Freezing one spin at a time: a lower bound for a 12-site piece of the triangular lattice in the attractive Hubbard model

The sites, with one orbital each, lie on a triangular grid:

 1   2   3
   4   5       6   7
         8   9      10
              11  12

The 15 nearest-neighbour bonds are 1–2–3, 4–5, 6–7, 8–9, 11–12, 1–4, 2–4, 2–5, 3–5, 5–8, 6–9, 7–10, 9–11 and 10–12. The Hamiltonian is H = −t Σ hᵢⱼ + U Σ nᵢ↑nᵢ↓, where hᵢⱼ = Σσ (c†ᵢσ cⱼσ + h.c.) hops along a bond. Here t = 1 and U = −4, so energies are in units of t.

We bound E₀, the lowest energy of this finite lattice model with six electrons, from below using only 12×12 matrices.

Bounds are rounded outwards (lower ones down, upper ones up), unless marked “about”. Gaps and percentages come from the printed numbers.

The one-electron levels are −3.029, −2.103, −1.321, −1, −0.713, −0.150, 0.627, 1, 1.201, 1.479, 1.818 and 2.192, so six free electrons close a shell below a gap of 0.321. Minimizing the one-body part and the interaction separately gives about −24.91. From above, the best determinant found gives −17.426 and a Lanczos vector of spin 0 over 48,400 determinants gives E₀ ≤ −18.598, a correlation energy of 1.172.

Every multiplet has a state with three electrons of each spin. Write H = H↑ + H↓, where H↑ has the up spins' one-body terms and half of the interaction. The down electrons don't move in H↑ (a Falicov–Kimball model), so its minimum is found by freezing them on three sites, lowering those by 2, and filling the lowest three levels. H↓ has the same minimum. There are 220 patterns, in 146 symmetry classes, and all were bounded in interval arithmetic in <0.01 s. These are the lowest eight and the highest two. A bond is cut if just one of its ends holds a frozen electron.

frozen on | equivalent patterns | bonds cut | moving electrons there | energy ≥
{2, 9, 10} | 1 | 9 | 2.02 | −9.6691
{2, 7, 9} | 2 | 9 | 2.04 | −9.5997
{5, 9, 10} | 1 | 9 | 2.00 | −9.5892
{5, 7, 9} | 2 | 9 | 2.02 | −9.5188
{4, 9, 10} | 1 | 8 | 1.96 | −9.5118
{4, 7, 9} | 2 | 8 | 1.99 | −9.4425
{2, 7, 11} | 2 | 8 | 2.03 | −9.4421
{2, 8, 10} | 1 | 8 | 1.99 | −9.4026
{2, 3, 5} | 1 | 4 | 1.50 | −8.4878
{1, 2, 4} | 1 | 3 | 1.43 | −8.4685

With {2, 9, 10} frozen, the filled levels are −3.840, −3.145 and −2.685, and the next is −1.000. No pattern cuts more than its nine bonds. Before rounding, the filled levels add up to the table's first energy, so E₀ ≥ 2×(−9.6691) = −19.3382. That closes 88% of the distance from −24.91 to the upper bound and leaves 63% of the correlation energy.

Nothing yet makes the frozen and the moving electrons share one density, as the two spins do at Sᶻ = 0 in any multiplet. Adding Σ wᵢ(nᵢ↑ − nᵢ↓) to H↑ and subtracting it from H↓ leaves H unchanged, and keeps the halves mirror images. A moving electron now pays wᵢ and a frozen one −wᵢ. The table gives mean densities per spin and site for the pattern above, each rounded on its own, and tuned values of w, with w₁ = 0.

equivalent sites | frozen | moving | trial state | w
1 | 0 | 0.08 | 0.09 | 0
2 | 1 | 0.54 | 0.35 | −0.47
3 | 0 | 0.09 | 0.09 | 0.02
4 | 0 | 0.14 | 0.21 | −0.24
5 | 0 | 0.15 | 0.26 | −0.38
6, 11 | 0 | 0.09 | 0.18 | −0.29
7, 12 | 0 | 0.12 | 0.26 | −0.58
8 | 0 | 0.10 | 0.15 | −0.08
9 | 1 | 0.72 | 0.55 | −0.6
10 | 1 | 0.76 | 0.41 | −0.81

lowest patterns now | bonds cut | filled levels' sum ≥ | Σw over the pattern | energy ≥
{2, 7, 9} | 9 | −11.0475 | −1.65 | −9.3975
{3, 7, 11} | 6 | −10.2474 | −0.85 | −9.3974
{5, 7, 11} | 8 | −10.6473 | −1.25 | −9.3973
{1, 7, 8} | 6 | −10.0567 | −0.66 | −9.3967
{2, 7, 8} | 8 | −10.5260 | −1.13 | −9.3960
{4, 7, 9} | 8 | −10.8159 | −1.42 | −9.3959

So E₀ ≥ 2×(−9.3975) = −18.7950, and the gap shrinks by 73%, to 17% of the correlation energy. For other U and electron numbers N the same steps give:

U | N | a lowest pattern at w = 0 | bonds cut | E₀ ≥ | with tuned w | E₀ ≤ (determinant)
0.5 | 6 | {1, 3, 6} | 6 | −12.705 | −12.531 | −12.483
2 | 6 | {1, 3, 6} | 6 | −12.253 | −11.829 | −11.286
4 | 6 | {3, 6, 7} | 4 | −11.921 | −11.372 | −10.121
8 | 6 | {3, 6, 7} | 4 | −11.626 | −10.968 | −8.957
16 | 6 | {3, 6, 7} | 4 | −11.396 | −10.682 | −8.352
−4 | 2 | {2} | 4 | −7.666 | −7.406 | −6.956
−4 | 4 | {2, 9} | 7 | −13.840 | −13.302 | −12.429
−4 | 8 | {2, 7, 9, 12} | 11 | −24.397 | −23.952 | −22.238
−4 | 10 | {1, 5, 7, 9, 12} | 13 | −29.164 | −28.905 | −26.602
−4 | 12 | {3, 4, 6, 8, 10, 11} | 13 | −33.252 | −32.856 | −30.647